Bounding an observable with 2-RDM conditions: 8 electrons in 7 orbitals of the formamidinium ion with its C–N3 bond stretched to 2.25 Å

The formamidinium ion (CH₅N₂⁺, SMILES NC=[NH2+], with its heavy atoms numbered from the left), with its C–N3 bond stretched from 1.30 to 2.25 Å. Bond lengths in Å: N1–C 1.30; N3–H8 1.01. We keep 8 electrons in 7 localized RHF/cc-pVDZ orbitals, and freeze the other 16. Filled in the mean field: 1 = σ(N3–H8), 2 = π(N1–C), 3 = σ(C–N3), 4 = p(N3). Empty: 5 = σ*(C–N3), 6 = π*(N1–C), 7 = σ*(N3–H8).

H = Σ h_pq E_pq + ½ Σ (pq|rs)(E_pq E_rs − δ_qr E_ps), where E_pq = a_p†a_q + b_p†b_q, and a and b annihilate up and down electrons. Our bounds are for this finite model, defined by these rounded integrals, with h_pq = h_qp, (pq|rs) = (qp|rs) = (rs|pq) and all others zero. Repulsion integrals under 10 were replaced by their mean field. All energies are in millihartree.
h11 = −3996, h22 = −2588, h33 = −3279, h44 = −3482, h55 = −3319, h66 = −2452, h77 = −2744, h13 = −50, h15 = 26, h17 = −457, h24 = −13, h26 = 128, h35 = 391, h37 = 5, h46 = −79, h57 = 26
(11|11) = 778, (11|22) = 171, (11|33) = 372, (11|44) = 578, (11|55) = 470, (11|66) = 198, (11|77) = 668, (22|22) = 554, (22|33) = 290, (22|44) = 176, (22|55) = 276, (22|66) = 470, (22|77) = 161, (33|33) = 499, (33|44) = 394, (33|55) = 498, (33|66) = 384, (33|77) = 331, (44|44) = 654, (44|55) = 497, (44|66) = 214, (44|77) = 499, (55|55) = 568, (55|66) = 359, (55|77) = 412, (66|66) = 541, (66|77) = 185, (77|77) = 658
(13|13) = 27, (14|14) = 65, (15|15) = 40, (17|17) = 155, (26|26) = 126, (34|34) = 17, (35|35) = 174, (36|36) = 26, (37|37) = 17, (45|45) = 25, (47|47) = 25, (56|56) = 18, (57|57) = 24
(11|13) = −30, (11|15) = 11, (11|17) = 79, (11|26) = −19, (11|35) = −156, (11|37) = 32, (11|46) = 38, (11|57) = 19, (22|13) = 13, (22|17) = 10, (22|26) = 86, (22|35) = 84, (22|37) = −14, (22|46) = −20, (22|57) = −14, (33|13) = 29, (33|15) = −24, (33|17) = 62, (33|26) = −69, (33|35) = 26, (33|37) = −19, (44|17) = 133, (44|26) = −25, (44|35) = −160, (44|46) = 44, (44|57) = 28, (55|13) = 24, (55|15) = −21, (55|17) = 110, (55|26) = −60, (55|35) = −54, (55|37) = −17, (55|46) = 16, (66|13) = 17, (66|15) = −10, (66|17) = 19, (66|26) = −40, (66|35) = 127, (66|37) = −23, (66|46) = −23, (66|57) = −19, (77|13) = −35, (77|15) = 13, (77|26) = −16, (77|35) = −129, (77|37) = 38, (77|46) = 32, (77|57) = 20
(13|15) = −30, (13|17) = 22, (13|57) = −15, (14|34) = 11, (14|45) = −10, (14|47) = 33, (15|17) = −10, (15|57) = 23, (17|35) = −53, (17|37) = −22, (17|46) = 13, (23|36) = −12, (23|56) = −10, (26|35) = −34, (34|45) = −18, (35|37) = −13, (35|46) = −26, (35|57) = −23, (36|56) = 21, (37|57) = −11

We want two-sided bounds on A = s7, the probability that σ*(N3–H8) is singly occupied, in the lowest singlet. Which conditions matter for it? The variational 2-RDM (two-electron reduced density matrix) lower bound, or bootstrap, is a semidefinite program. Its unknowns are the one- and two-body moments (expectation values), and it minimizes ⟨H⟩ under conditions that the true state meets. The moments that it finds, the minimizer, need not be those of any state. They can be taken real, and averaged over spin rotations and the changes of orbitals' signs that leave H unchanged. We start with the sum rules ⟨N⟩ = 8, ⟨E_pq N⟩ = 8⟨E_pq⟩ and ⟨S²⟩ = 0, and with ⟨O†O⟩ ≥ 0 for every O that removes two electrons (the P condition), adds two (Q) or moves one (G). To bound A, we minimize ⟨A⟩ or ⟨−A⟩ instead, with the ceiling ⟨H⟩ ≤ −16591.06, which is just above the energy of multireference CISD (up to two electrons moved from 2222000, 2202200 or 2022020). We build several such CI states with the help of the exact eigenvector, and pick one with a small error. At each step we try further conditions, going on to larger ones, up to a limit, if none gains much. We shortlist them by their results, and from that list keep the cheapest that narrows the range at least three quarters as much as the best. Tables also give the gain in the energy bound.

For orbital 1, say, α1 = a1†a1, β1 = b1†b1, α1′ = 1 − α1, n1 = E11, m1 = 2 − n1, S1 is its spin, and z1, s1 and d1 project on zero, single and double occupation. A configuration lists the number of electrons in each orbital. We compare with a trial state, here the lowest singlet eigenvector, at −16591.920. Its main configurations, with their weights rounded down, are 2222000 87.4%, 2202200 4.7%, 2022020 2.1%, 2221010 1.4%, 2211110 1.2%, 0222002 0.52%. Numbers are computed in floating point unless they are called proved. Proved bounds are rounded outwards. Unproved energies and gains can be off by 1 in their last digit, as we round them so that they add up. Working uses the printed numbers, an expectation value given without working uses the unrounded moments, and a 0 may be a small number rounded.

The trial state has ⟨A⟩ = 0.0051. Adding λA to H, made Hermitian, would change its energy by λ⟨A⟩ − ½χλ² to second order, with χ = 0.00767 per hartree. So actual states with a small extra energy g can shift ⟨A⟩ by about √(2χg). P, Q and G bound the energy by −16602.691, which is g = 11.631 below the ceiling, and that suggests a range of ±0.0134. Diagonalizing H + λA for all λ shows that actual singlet states within that g shift it by −0.0051 and +0.0289 at most.

Step 1. The range is 0.0000 to 0.0459, a width of 0.0459. We always look at the end that is further from the trial state's value. Here that is the upper end, the minimizer of ⟨−A⟩. We show a few of the moments, rounded, in units of 10⁻⁴. We mostly pick ones that differ a lot from the trial state's, or that A or a test below depends on.
moment | meaning | trial state | minimizer
m4 | holes in p(N3) | 322 | 1375
n5 | electrons in σ*(C–N3) | 1291 | 2015
s7 | σ*(N3–H8) singly occupied | 51 | 459
m2n6 | holes in π(N1–C) times electrons in π*(N1–C) | 1054 | 1345
S3·S6 | spin correlation of σ(C–N3) and π*(N1–C) | 20 | 138
E53 | an electron from σ(C–N3) to σ*(C–N3) | −1008 | −1109
E75 | an electron from σ*(C–N3) to σ*(N3–H8) | −160 | −620
Against the trial state, the minimizer changes the terms of H that move no electrons by +50.07. Among the others, it saves most on moving an electron from σ(C–N3) to σ*(C–N3) (−15.46), then an electron from σ*(C–N3) to σ*(N3–H8) (−8.20), then two electrons from σ(C–N3) and p(N3) to σ*(C–N3) and π*(N1–C) (−5.97).
With K = n5 + n6 + n7 electrons excited, ⟨K(K − 1)⟩/⟨K⟩ would be 1 for double excitations alone. It is 1.00 in the trial state and 1.51 in the minimizer, whose excitations come in larger bunches.

In the first two steps we search separately for broken equations ⟨[H, E_pq]⟩ = 0, and may reserve a numbered test for one of them, even if other kinds of test promise more. To find the other numbered tests, we scan thousands of simple inequalities at the minimizer, and pick a few that it breaks, favouring short ones with a large estimated gain. For contrast, we sometimes add one that it meets.

(1) An eigenstate's energy doesn't change to first order when σ*(C–N3) is rotated into σ*(N3–H8), so ⟨[H, E75]⟩ = 0. We write out the commutator's largest terms, with the moments as plain numbers, and add the others last.
⟨[H, E75]⟩ = ⟨453 E75 + 115 n5 − 157 E53E73 + 167 E75m3 − 115 n7 − 13 E53² − 157 E73E35 + …⟩ = 453(−0.062) + 115(0.2015) − 157(0.0628) + 167(−0.0454) − 115(0.0626) − 13(−0.4228) − 157(−0.0302) + (−5.33) ≈ −24.65, which is impossible.

(2) X = n6 − m2, the electrons in π(N1–C) and π*(N1–C) less 2, takes integer values, so X² ≥ X.
⟨X⟩ = ⟨n6 − m2⟩ = 1269 − 708 = 561
⟨X²⟩ = ⟨m2 + n6 + 2 z2 + 2 d6 − 2 m2n6⟩ = 708 + 1269 + 2(282) + 2(310) − 2(1345) = 471
⟨½X(X − 1)⟩ = ½(471) − ½(561) = −45, which is impossible. The trial state gives 4.6.

(3) The spin of π*(N1–C) can couple to σ(C–N3) only while that holds one electron, and S3·S6 is −¾ in a singlet and ¼ in a triplet. So S3·S6 ≤ ¼ s3.
⟨¼ s3 − S3·S6⟩ = ¼(445) − 138 = −26.75, which is impossible. The trial state gives 42.

Erdahl's T1 condition is ⟨O†O + OO†⟩ ≥ 0 for any sum O of products of three annihilators. The three-body terms cancel. T2 is like T1, but for products of a creator followed by two annihilators. T2′ extends T2 by letting each of its two squares add its own single annihilators, on any of the same orbitals, to O. Braces limit O to some orbitals. Three sets in braces give the orbitals for each of O's three factors. We can ask that a few orbitals have a positive reduced density matrix, with only the electron numbers and spins that the other orbitals can complete. Its higher moments are new unknowns, shared with any other condition on those orbitals. The Brillouin conditions are ⟨[H, E_pq]⟩ = 0, which holds in any eigenstate.
A condition's cost is its number of Lagrange multipliers: one for an equation or inequality, and r(r + 1)/2 for each spin block with r rows, which makes 3724 for P, Q and G.
To search for good orbitals for a type of condition, we estimate the gains of many choices for the end that we look at, solve with up to three of the most promising, and list the best for that end. Other candidates may just take the orbitals of a numbered test. In all we solve with 13 conditions, and list 8.
condition | cost | energy gain | least ⟨A⟩ | greatest ⟨A⟩ | width
(1) alone | 1 | 0.000 | 0.0000 | 0.0415 | 0.0415
density matrix of {3,6} | 15 | 0.050 | 0.0000 | 0.0459 | 0.0459
density matrix of {2,6} | 15 | 0.096 | 0.0000 | 0.0453 | 0.0453
(2) for every choice of orbitals | 21 | 0.096 | 0.0000 | 0.0453 | 0.0453
Brillouin conditions | 21 | 0.000 | 0.0000 | 0.0410 | 0.0410
T2′ on {1,7} | 81 | 0.000 | 0.0000 | 0.0459 | 0.0459
density matrix of {3,5,6} | 105 | 0.736 | 0.0000 | 0.0445 | 0.0445
T1 on {2,5,6}{2,5,6}{3,5,6} | 163 | 1.447 | 0.0000 | 0.0410 | 0.0410
The Brillouin conditions close 0% of the energy gap, and 11% of the range. We keep (1) alone.

Step 2. We look at the upper end, the minimizer of ⟨−A⟩.
moment | meaning | trial state | minimizer
m4 | holes in p(N3) | 322 | 1255
s7 | σ*(N3–H8) singly occupied | 51 | 415
m1n7 | holes in σ(N3–H8) times electrons in σ*(N3–H8) | 284 | 446
S3·S5 | spin correlation of σ(C–N3) and σ*(C–N3) | −173 | −307
E53 | an electron from σ(C–N3) to σ*(C–N3) | −1008 | −1106
⟨K(K − 1)⟩/⟨K⟩ is 1.68, against 1.00 in the trial state.

(4) W = S3·S5 − S3·S6 vanishes unless σ(C–N3) has an unpaired electron. If only orbital 5 has one too, W ≥ −¾, and if only 6 has, W ≥ −¼. If both have, W is 0 in the quartet and ±½√3 in the doublets. So, rounding down, W ≥ −⅞ s3.
⟨⅞ s3 + S3·S5 − S3·S6⟩ = ⅞(438) + (−307) − 140 ≈ −64, which is impossible. The trial state gives 22.8.

(5) An orbital that is empty or doubly occupied acts as a spin ½ (Anderson's pseudospin), which adding a pair flips. W = ¼[(n1 − 1)(n4 − 1) + (E14² + E41²)] is a product of the pseudospins of σ(N3–H8) and p(N3). It is ¼ or −¾ if neither is singly occupied, and otherwise 0. So W ≤ ¼(1 − s4).
⟨¼(1 − s4) − W⟩ = ⟨¼ m1 + ½ z4 − ¼ m1m4 − ½ E41²⟩ = ¼(246) + ½(64) − ¼(124) − ½(89) = 18, so it holds. The trial state gives 30.

(6) X = α7 + β7 − β1′ takes integer values, so X(X − 1) ≥ 0.
⟨½X(X − 1)⟩ = ⟨β1′ − β1′α7 − β1′β7 + α7β7⟩ = 123 − 102 − 121 + 79 = −21, which is impossible. The trial state gives 8.4.

We solve with 12 conditions, and list 7.
condition | cost | energy gain | least ⟨A⟩ | greatest ⟨A⟩ | width
(4) alone | 1 | 0.183 | 0.0000 | 0.0412 | 0.0412
density matrix of {1,7} | 15 | 0.000 | 0.0000 | 0.0408 | 0.0408
Brillouin conditions | 21 | 0.000 | 0.0000 | 0.0410 | 0.0410
density matrix of {3,5,6} | 105 | 0.759 | 0.0000 | 0.0394 | 0.0394
T2 on {3,5,6} | 423 | 0.351 | 0.0000 | 0.0407 | 0.0407
T1 on {2,3,4,5,6} | 875 | 3.015 | 0.0000 | 0.0309 | 0.0309
density matrix of {2,3,5,6} | 902 | 4.073 | 0.0000 | 0.0300 | 0.0300
We keep T1 on {2,3,4,5,6}.

Step 3. We look at the upper end, the minimizer of ⟨−A⟩.
moment | meaning | trial state | minimizer
m4 | holes in p(N3) | 322 | 985
s7 | σ*(N3–H8) singly occupied | 51 | 309
z1 | σ(N3–H8) empty | 64 | 107
m4n7 | holes in p(N3) times electrons in σ*(N3–H8) | 19 | 394
E53 | an electron from σ(C–N3) to σ*(C–N3) | −1008 | −1043
⟨K(K − 1)⟩/⟨K⟩ is 1.45, against 1.00 in the trial state.

(7) This tests the amplitude for moving an electron from σ*(C–N3) to σ*(N3–H8) with the T1 operators u = a1a4a7, v = a1a4a5 and w = a3a4a7, writing (u,v) for ⟨u†v + vu†⟩.
(u,u) = ⟨α1α4α7 + α1′α4′α7′⟩ = ⟨α7 + α1′α4′ − α1′α7 − α4′α7⟩ = 235 + 13 − 122 − 148 = −22, which is already impossible
(v,v) = ⟨α1α4α5 + α1′α4′α5′⟩ = ⟨α5 + α1′α4′ − α1′α5 − α4′α5⟩ = 863 + 13 − 69 − 181 = 626
(w,w) = ⟨α3α4α7 + α3′α4′α7′⟩ = ⟨α7 + α3′α4′ − α3′α7 − α4′α7⟩ = 235 + 88 − 52 − 148 = 123
(u,v) = ⟨a7†a5 − a7†a5α1′ − a7†a5α4′⟩ = −148 − (−12) − (−35) = −101
(u,w) = ⟨−a3†a1α4′ + a3†a1α7⟩ = −11 + 12 = 1
(v,w) = ⟨a3†a7†a5a1⟩ = 133
For O = 5u + v − w, (O,O) = 25(−22) + 626 + 123 + 10(−101) − 10(1) − 2(133) = −1087, which is impossible. The trial state gives 100.

(8) W = 2 S1·S7 + S1·S4 vanishes unless σ(N3–H8) has an unpaired electron. If only orbital 7 has one too, W ≥ −3/2, and if only 4 has, W ≥ −¾. If both have, W is ¾ in the quartet and −¾ ± ½√3 in the doublets. So, rounding down, W ≥ −(13/8) s1.
⟨(13/8) s1 + 2 S1·S7 + S1·S4⟩ = (13/8)(36) + 2(−36) + (−26) = −39.5, which is impossible. The trial state gives 12.2.

The stability condition is ⟨[O†, [H, O]]⟩ ≥ 0 for every combination O of the E_pq, which keeps N and S and so can't lower the energy.
We solve with 17 conditions, and list 9.
condition | cost | energy gain | least ⟨A⟩ | greatest ⟨A⟩ | width
(7) alone | 1 | 0.333 | 0.0000 | 0.0301 | 0.0301
(8) alone | 1 | 0.000 | 0.0000 | 0.0307 | 0.0307
(7) with any coefficients | 6 | 0.427 | 0.0000 | 0.0300 | 0.0300
Brillouin conditions | 21 | 0.001 | 0.0001 | 0.0305 | 0.0304
density matrix of {1,3,7} | 105 | 0.468 | 0.0000 | 0.0285 | 0.0285
T2′ on {1,3,7} | 606 | 0.312 | 0.0000 | 0.0303 | 0.0303
T1 on {4,5,7}{1,3,4,5}{1,3,5,7} | 796 | 2.140 | 0.0000 | 0.0257 | 0.0257
T1 on {1,3,4,5,7} | 875 | 2.348 | 0.0000 | 0.0248 | 0.0248
stability condition | 1225 | 0.000 | 0.0000 | 0.0309 | 0.0309
We keep T1 on {4,5,7}{1,3,4,5}{1,3,5,7}.

Step 4. We look at the upper end, the minimizer of ⟨−A⟩.
moment | meaning | trial state | minimizer
m4 | holes in p(N3) | 322 | 890
s7 | σ*(N3–H8) singly occupied | 51 | 257
z1 | σ(N3–H8) empty | 64 | 92
S4·S6 | spin correlation of p(N3) and π*(N1–C) | −205 | −401
E53 | an electron from σ(C–N3) to σ*(C–N3) | −1008 | −1034
⟨K(K − 1)⟩/⟨K⟩ is 1.37, against 1.00 in the trial state.

(9) The spin of σ(N3–H8) can't pair fully with σ(C–N3) and σ*(N3–H8) at once. They have spin j ≤ 1, and its product with a spin ½ is at least −(j + 1)/2. So S1·(S3 + S7) ≥ −s1.
⟨s1 + S1·S3 + S1·S7⟩ = 36 + (−14) + (−45) = −23, which is impossible. The trial state gives 8.

(10) The spin of σ*(N3–H8) can couple to σ(N3–H8) only while that holds one electron. So S1·S7 ≥ −¾ s1.
⟨¾ s1 + S1·S7⟩ = ¾(36) + (−45) = −18, which is impossible. The trial state gives 4.3.

Doublet or quartet limits O to that spin.
We solve with 25 conditions, and list 10. From a long list like this one we also drop some at random, but never the best of all for that end.
condition | cost | energy gain | least ⟨A⟩ | greatest ⟨A⟩ | width
(9) alone | 1 | 0.004 | 0.0000 | 0.0256 | 0.0256
(10) alone | 1 | 0.001 | 0.0000 | 0.0255 | 0.0255
Brillouin conditions | 21 | 0.005 | 0.0001 | 0.0253 | 0.0252
(10) for every choice of orbitals | 42 | 0.001 | 0.0000 | 0.0255 | 0.0255
density matrix of {1,3,7} | 105 | 0.258 | 0.0000 | 0.0249 | 0.0249
T2 on {1,3,7} | 423 | 0.135 | 0.0000 | 0.0251 | 0.0251
density matrix of {1,3,5,7} | 902 | 1.084 | 0.0006 | 0.0224 | 0.0218
density matrices of {1,3,5,7} and {1,4,5,7} | 1804 | 1.387 | 0.0008 | 0.0212 | 0.0204
quartet T2 on {1,3,4,5,7}†{1,3,4,5,6,7}{2,3,4,5,6,7} | 5565 | 1.461 | 0.0007 | 0.0220 | 0.0213
all of T1 | 6958 | 1.296 | 0.0001 | 0.0216 | 0.0215
We keep the density matrices of {1,3,5,7} and {1,4,5,7}.

Step 5. We look at the upper end, the minimizer of ⟨−A⟩. The unit is now 10⁻⁵.
moment | meaning | trial state | minimizer
m4 | holes in p(N3) | 3220 | 7782
n5 | electrons in σ*(C–N3) | 12913 | 16692
s7 | σ*(N3–H8) singly occupied | 510 | 2123
m2n7 | holes in π(N1–C) times electrons in σ*(N3–H8) | 121 | 2409
E53 | an electron from σ(C–N3) to σ*(C–N3) | −10078 | −10740
⟨K(K − 1)⟩/⟨K⟩ is 1.15, against 1.00 in the trial state.

(11) This tests the amplitude for moving two electrons from p(N3) and σ*(C–N3) to π*(N1–C) and σ*(N3–H8) with the T1 operators u = a2a6a7, v = a2a3a6 and w = a2a4a5.
(u,u) = ⟨α2α6α7 + α2′α6′α7′⟩ = ⟨α2′ − α2′α6 − α2′α7 + α6α7⟩ = 3132 − 3058 − 676 + 702 = 100
(v,v) = ⟨α2α3α6 + α2′α3′α6′⟩ = ⟨α6 + α2′α3′ − α2′α6 − α3′α6⟩ = 5401 + 252 − 3058 − 893 = 1702
(w,w) = ⟨α2α4α5 + α2′α4′α5′⟩ = ⟨α5 + α2′α4′ − α2′α5 − α4′α5⟩ = 8346 + 561 − 317 − 1672 = 6918
(u,v) = ⟨a7†a3α2′ − a7†a3α6⟩ = 299 − 448 = −149
(u,w) = ⟨a6†a7†a5a4⟩ = 888
(v,w) = ⟨a3†a6†a5a4⟩ = 1488
For O = 14u + 3v − 2w, (O,O) = 196(100) + 9(1702) + 4(6918) + 84(−149) − 56(888) − 12(1488) = −17510, which is impossible. The trial state gives 25379.

We solve with 23 conditions, and list 10.
condition | cost | energy gain | least ⟨A⟩ | greatest ⟨A⟩ | width
(11) with any coefficients | 6 | 0.000 | 0.0008 | 0.0212 | 0.0204
Brillouin conditions | 21 | 0.004 | 0.0011 | 0.0209 | 0.0198
T2 on {3,4,6}†{3,5}{3,4,5,7} | 786 | 0.020 | 0.0008 | 0.0210 | 0.0202
quartet T2 on {2,3,5,6}†{2,4,5,6}{3,4,5,6} | 820 | 0.354 | 0.0008 | 0.0207 | 0.0199
T1 on {2,3,4,5,6,7} | 2695 | 0.327 | 0.0009 | 0.0198 | 0.0189
T2 on {2,3,4,5,6}†{2,3,6}{2,3,4,5,6} | 6600 | 0.421 | 0.0009 | 0.0201 | 0.0192
T2′ on {2,3,4,5,6,7}†{5,6}{2,3,4,5,6} | 6789 | 0.267 | 0.0009 | 0.0201 | 0.0192
all of T1 | 6958 | 0.596 | 0.0010 | 0.0193 | 0.0183
T2 on {2,3,4,5,6,7}†{3,5,6}{2,3,4,5,6,7} | 15831 | 1.387 | 0.0013 | 0.0187 | 0.0174
T2′ on {1,2,3,4,5,6,7}†{3,4,5,6}{2,3,4,5,6} | 19138 | 1.722 | 0.0015 | 0.0173 | 0.0158
We keep T2′ on {1,2,3,4,5,6,7}†{3,4,5,6}{2,3,4,5,6}.

In one more step we solve with 15 conditions, but the one that we would keep narrows the range by only 4%. We stop without it.

For comparison, we add whole conditions to P, Q and G in place of ours.
condition | cost | energy gap | width | width with the Brillouin conditions too
all of T1 | 6958 | 4.320 | 0.0239 | 0.0209
all of T2′ | 74781 | 0.807 | 0.0115 | 0.0092

For the conditions that we kept, the Lagrange multipliers write A and −A as constants plus terms with nonnegative expectation values (sum-of-squares certificates, too long to print). Rounding them and the trial state, checking in exact arithmetic and rounding the result outwards proves 0.0014 ≤ ⟨A⟩ ≤ 0.0173.